H in a magnetic field of 3 and in a cavity of radius 1.5: a moment bootstrap for the energy, and which identities to add

An electron moves at distance r from a charge 1 fixed at the origin, and at distance ρ from the z axis. A magnetic field of strength 3 is parallel to z. In the symmetric gauge, and with spin left out, it adds 3²/8 times the squared distance from the axis. A hard wall confines it to r ≤ 1.5. E is the lowest level with angular momentum 0 about the z axis. In atomic units
  H = −∇²/2 + V, with V = 9ρ²/8 − 1/r.
A large variational calculation gives E ≈ 0.81522 (computed). The task is to prove a lower bound without a basis set.

The configurations are 0 ≤ ρ ≤ r ≤ 1.5. The lowest state is unique and has no nodes, so it is a function of r and ρ. With Δ = ∇²,
  |∇r|² = 1, |∇ρ|² = 1, ∇r·∇ρ = ρ/r, Δr = 2/r, Δρ = 1/ρ.

Let ψ be the lowest state, ⟨X⟩ the mean of X with weight |ψ|², and g = ∇ ln ψ. For any function f, ⟨f(H − E)⟩ = 0, which after integrating by parts reads
  ⟨f|g|²/2 + f(V − E) − Δf/4⟩ = 0.
For any vector field Y, integrating by parts gives
  ⟨Y·g + div Y/2⟩ = 0,
where div(h∇v) = ∇h·∇v + hΔv. Here Y and ∇f must stay bounded near the charges, have no jumps, and grow at most like a power, so that no boundary term is left. The bootstrap keeps a few of these identities, forgets that they come from a wave function, and allows any probability distribution of the configuration and of g that satisfies them. The bound is the lowest energy of any allowed distribution. An identity that this distribution already satisfies can't improve it alone. One that it violates may not either, if other distributions tie with it. To prove a bound, add the identities with multipliers, so that f and Y become sums. Completing the square in g gives
  ⟨f(V − E) − Δf/4 + div Y/2 − |Y|²/(2f)⟩ ≤ 0, provided that f ≥ 0.
So if the function in these brackets is nowhere negative with E₀ in place of E, then (E − E₀)⟨f⟩ ≥ 0, and E ≥ E₀. “Proved” means that this was verified rigorously for all configurations by Bernstein subdivision. Proved bounds are rounded down, and the gaps and their percentages come from the bounds and E as printed. Limits are for ε → 0⁺, and a vanishing probability can still add to a mean that is large there. The distributions are rounded, so they meet even the kept identities only to within about 3% of their terms.

Each round scans a list of 16 simple identities for single additions, taking each f with its matching Y. It also looks for groups, by adding all the identities up to some degree and, if they gain, dropping the least useful in turn. It sets aside additions that gain too little, are numerically doubtful, or would bring more than 6 new identities or 17 in all. Of the rest it keeps the one with the largest estimate of ln(old gap/new gap)/(n + 1), even if another has a better bound. Here n is the number of identities added, and the gap is to the computed E. Any other additions shown are picked afterwards, and only if their bounds are worse and don't nearly tie. The tests on the distributions also come afterwards, and play no part in the choice.

Start with (1) and (2):
  (1) f = 1: ⟨|g|²⟩/2 + 9⟨ρ²⟩/8 − ⟨1/r⟩ − E = 0.
  (2) Y = ∇r: ⟨∇r·g⟩ + ⟨1/r⟩ = 0.
With f = 1 and Y = ∇r, E ≥ −0.5 is proved, which leaves a gap of 1.3 to the computed E.
The allowed distribution with the lowest energy is about this one (computed), which no wave function has:
  probability 1 at r = 1, ρ = 0 (along the axis), with g = −∇r

Round 1. Some of the candidate identities, tested on this distribution with E = −0.5:
  (3) Y = r∇r: ⟨r∇r·g⟩ + 3/2 = 0.
    Here the left side is −1.00 + 1.50 ≈ 0.50.
  (4) f = r: ⟨r|g|²⟩/2 − ⟨1/r⟩/2 − 1 + 9⟨rρ²⟩/8 − E⟨r⟩ = 0.
    Here the left side is 0.50 − 0.50 − 1.00 + 0 + 0.50 ≈ −0.50.
  (5) f = r²: ⟨r²|g|²⟩/2 − 3/2 − ⟨r⟩ + 9⟨r²ρ²⟩/8 − E⟨r²⟩ = 0.
    Here the left side is 0.50 − 1.50 − 1.00 + 0 + 0.50 ≈ −1.50.
  (6) Y = r²∇r: ⟨r²∇r·g⟩ + 2⟨r⟩ = 0.
    Here the left side is −1.00 + 2.00 ≈ 1.00.
  (7) Y = ρ∇ρ: ⟨ρ∇ρ·g⟩ + 1 = 0.
    Here the left side is 0 + 1.00 ≈ 1.00.
Adding identities to those kept so far would give (computed):
  (3): no gain (meaning under about 1% of what is left to gain)
  (3) and (4): no gain
  (5) and (6): E ≥ −0.44
  (7): E ≥ 0.12
Keep (7). With f = 1 and Y = 1.1∇r + 0.7ρ∇ρ, E ≥ 0.11 is proved, which leaves a gap of 0.71.
The allowed distribution with the lowest energy is about this one (computed), which no wave function has:
  probability 1 at r = 0.64, ρ = 0.64 (perpendicular to the axis), with g = −1.1∇r − 0.448∇ρ

Round 2. Some of the candidate identities, tested on this distribution with E = 0.11:
  (4) as above.
    Here the left side is 0.77 − 0.78 − 1.00 + 0.29 − 0.07 ≈ −0.79.
  (8) Y = rρ∇ρ: ⟨rρ∇ρ·g⟩ + ⟨r⟩ + ⟨ρ²/r⟩/2 = 0.
    Here the left side is −0.634 + 0.640 + 0.320 ≈ 0.326.
  (3) as above.
    Here the left side is −0.99 + 1.50 ≈ 0.51.
Adding identities to those kept so far would give (computed):
  (4): E ≥ 0.30
  (8): E ≥ 0.25
  (3): E ≥ 0.21
Keep (4). With f = 1 − 0.2r and Y = 0.92∇r + 0.6ρ∇ρ, E ≥ 0.29 is proved, which leaves a gap of 0.53.
The allowed distribution with the lowest energy is about this one (computed), which no wave function has:
  probability 0.62 at r = 0.49, ρ = 0.49 (perpendicular to the axis), with g = −1.02∇r − 0.326∇ρ
  probability 0.23 at r = 1.5, ρ = 0 (at the wall, along the axis), with g = −1.31∇r
  probability 0.15 at r = 1.5, ρ = 1.5 (at the wall, perpendicular to the axis), with g = −1.31∇r − 1.29∇ρ

Round 3. Some of the candidate identities, tested on this distribution with E = 0.29:
  (9) f = ρ²: ⟨ρ²|g|²⟩/2 − 1 − ⟨ρ²/r⟩ + 9⟨ρ⁴⟩/8 − E⟨ρ²⟩ = 0.
    Here the left side is 1.28 − 1.00 − 0.53 + 0.89 − 0.14 ≈ 0.50.
  (10) Y = ρ²∇r: ⟨ρ²∇r·g⟩ + 2⟨ρ²/r⟩ = 0.
    Here the left side is −1.08 + 1.06 ≈ −0.02.
  (3) as above.
    Here the left side is −1.45 + 1.50 ≈ 0.05.
  (8) as above.
    Here the left side is −1.08 + 0.87 + 0.26 ≈ 0.05.
  (5) as above.
    Here the left side is 1.72 − 1.50 − 0.87 + 0.89 − 0.29 ≈ −0.05.
  (11) Y = r²ρ∇ρ: ⟨r²ρ∇ρ·g⟩ + ⟨r²⟩ + ⟨ρ²⟩ = 0.
    Here the left side is −1.41 + 1.00 + 0.49 ≈ 0.08.
  (12) f = r³: ⟨r³|g|²⟩/2 − 3⟨r⟩ − ⟨r²⟩ + 9⟨r³ρ²⟩/8 − E⟨r³⟩ = 0.
    Here the left side is 2.44 − 2.62 − 1.00 + 1.30 − 0.39 ≈ −0.27.
  (13) Y = r³∇r: ⟨r³∇r·g⟩ + 5⟨r²⟩/2 = 0.
    Here the left side is −2.43 + 2.51 ≈ 0.08.
Adding identities to those kept so far would give (computed):
  (9) and (10): E ≥ 0.32
  (3), (5), (8), (11), (12) and (13): E ≥ 0.49
  (8): E ≥ 0.31
  (3): no gain
Keep (3), (5), (8), (11), (12) and (13). Leaving one of them out would give, for example (computed):
  (3), (5), (8), (11) and (13) alone: E ≥ 0.33
  (3), (5), (8), (11) and (12) alone: E ≥ 0.39
With f = 1 − 0.877r + 1.7r² − r³ and Y = (0.57 + 1.3r − 0.6r³)∇r + (0.138ρ + 0.87rρ − 0.7r²ρ)∇ρ, E ≥ 0.47 is proved, which leaves a gap of 0.35.
One more round was tried, but did not end in a better proved bound.

With 10 identities, the gap is 26% of the first one.